The best order of 6 unequal ions in a quartic well

6 classical particles move on the x axis: 2 of kind A (charge q = 4, trap energy x⁴), 2 of kind B (charge q = 6, trap energy 1.5x⁴) and 2 of kind C (charge q = 9, trap energy 2.25x⁴). A pair at distance r adds qq′/r. Find the order in the ground state, and enclose its energy E₀.

Bounds, including the cost of other orders, are rounded outwards (lower ones down, upper ones up), and the closest rival's energy down and its slack up. Percentages come from the printed bounds.

In a fixed order each pair energy is convex in x′ − x, so it lies above its tangent at trial positions, a constant force qq′/r². The particles then decouple. With G the net force on one from the others, minimizing qx⁴/4 − Gx gives E ≥ E_trial − Σ [qx⁴/4 − Gx + ¾(G⁴/q)^(1/3)] for that whole order. Take ACBBCA at −2.41, −1.51, −0.47, 0.47, 1.51, 2.41. For each later particle, a row gives the distance, the pair energy and the force on that particle.
A₁ | 0.9, 40, 44.444 | 1.94, 12.371, 6.377 | 2.88, 8.333, 2.894 | 3.92, 9.184, 2.343 | 4.82, 3.32, 0.689
C₂ | 1.04, 51.923, 49.926 | 1.98, 27.273, 13.774 | 3.02, 26.821, 8.881 | 3.92, 9.184, 2.343
B₃ | 0.94, 38.298, 40.742 | 1.98, 27.273, 13.774 | 2.88, 8.333, 2.894
B₄ | 1.04, 51.923, 49.926 | 1.94, 12.371, 6.377
C₅ | 0.9, 40, 44.444
particle | G | qx³ | slack
A₁ | −56.747 | −55.99 | 0.00410
C₂ | −30.48 | −30.987 | 0.00209
B₃ | −1.107 | −0.623 | 0.0256
B₄ | 1.107 | 0.623 | 0.0256
C₅ | 30.48 | 30.987 | 0.00209
A₆ | 56.747 | 55.99 | 0.00410
The rows' pair energies sum to 73.208 + 115.201 + 73.904 + 64.294 + 40, and the trap adds 91.009. The minimum for ACBBCA is therefore in [457.552, 457.616].

trial for ACBBCA | lower | upper | gap/E₀
equal spacing 1 from −2.5, matched to the equilibrium | 432 | 460 | 6.1%
equilibrium rounded to 0.1 | 435 | 458 | 5.0%
equilibrium rounded to 0.01 | 457.552 | 457.616 | 0.014%
equilibrium rounded to 0.001 | 457.6096 | 457.6118 | 0.00048%

The closest rival, ACBACB, taken at −2.417, −1.515, −0.484, 0.337, 1.268, 2.268, has the unbalanced forces −0.045, 0.014, −0.047, 0.088, −0.113, 0.059, so it can't go below its energy less its slack, 458.037 − 0.003 = 458.034. Certifying all 48 orders (up to reflection) at their equilibria, in interval arithmetic, took 0.07 s. The table has the lowest 14 and the highest two.
rank | order | spacings | E, at least
1 | ACBBCA | 0.90, 1.04, 0.94, 1.04, 0.90 | 457.6116
2 | ACBACB | 0.90, 1.03, 0.82, 0.93, 1.00 | 458.037
3 | ACABCB | 0.90, 0.91, 0.82, 1.05, 1.00 | 458.187
4 | ACABBC | 0.90, 0.90, 0.81, 0.91, 1.00 | 458.481
5 | ACBABC | 0.90, 1.02, 0.81, 0.79, 1.00 | 458.483
6 | BCAACB | 1.00, 0.92, 0.71, 0.92, 1.00 | 458.600
7 | ACBBAC | 0.90, 1.03, 0.92, 0.78, 0.88 | 458.89
8 | BCAABC | 0.99, 0.91, 0.69, 0.78, 0.99 | 459.11
9 | ABCBCA | 0.77, 1.01, 1.10, 1.05, 0.91 | 459.31
10 | BCABAC | 0.99, 0.92, 0.80, 0.78, 0.88 | 459.39
11 | ABCACB | 0.77, 1.01, 0.97, 0.94, 1.00 | 459.56
12 | ACACBB | 0.90, 0.92, 0.96, 1.03, 0.87 | 459.58
13 | CBAABC | 0.98, 0.77, 0.68, 0.77, 0.98 | 459.71
14 | BCBAAC | 0.99, 1.04, 0.80, 0.67, 0.87 | 459.81
47 | BAACBC | 0.74, 0.65, 0.92, 1.06, 1.01 | 462.12
48 | BACCAB | 0.76, 0.90, 1.25, 0.90, 0.76 | 462.62
The first equilibrium's energy is at most 457.6117. So 457.6116 ≤ E₀ ≤ 457.6117, and the ground state is ACBBCA. Any inequivalent order costs at least 0.42 more, about 0.092% of E₀.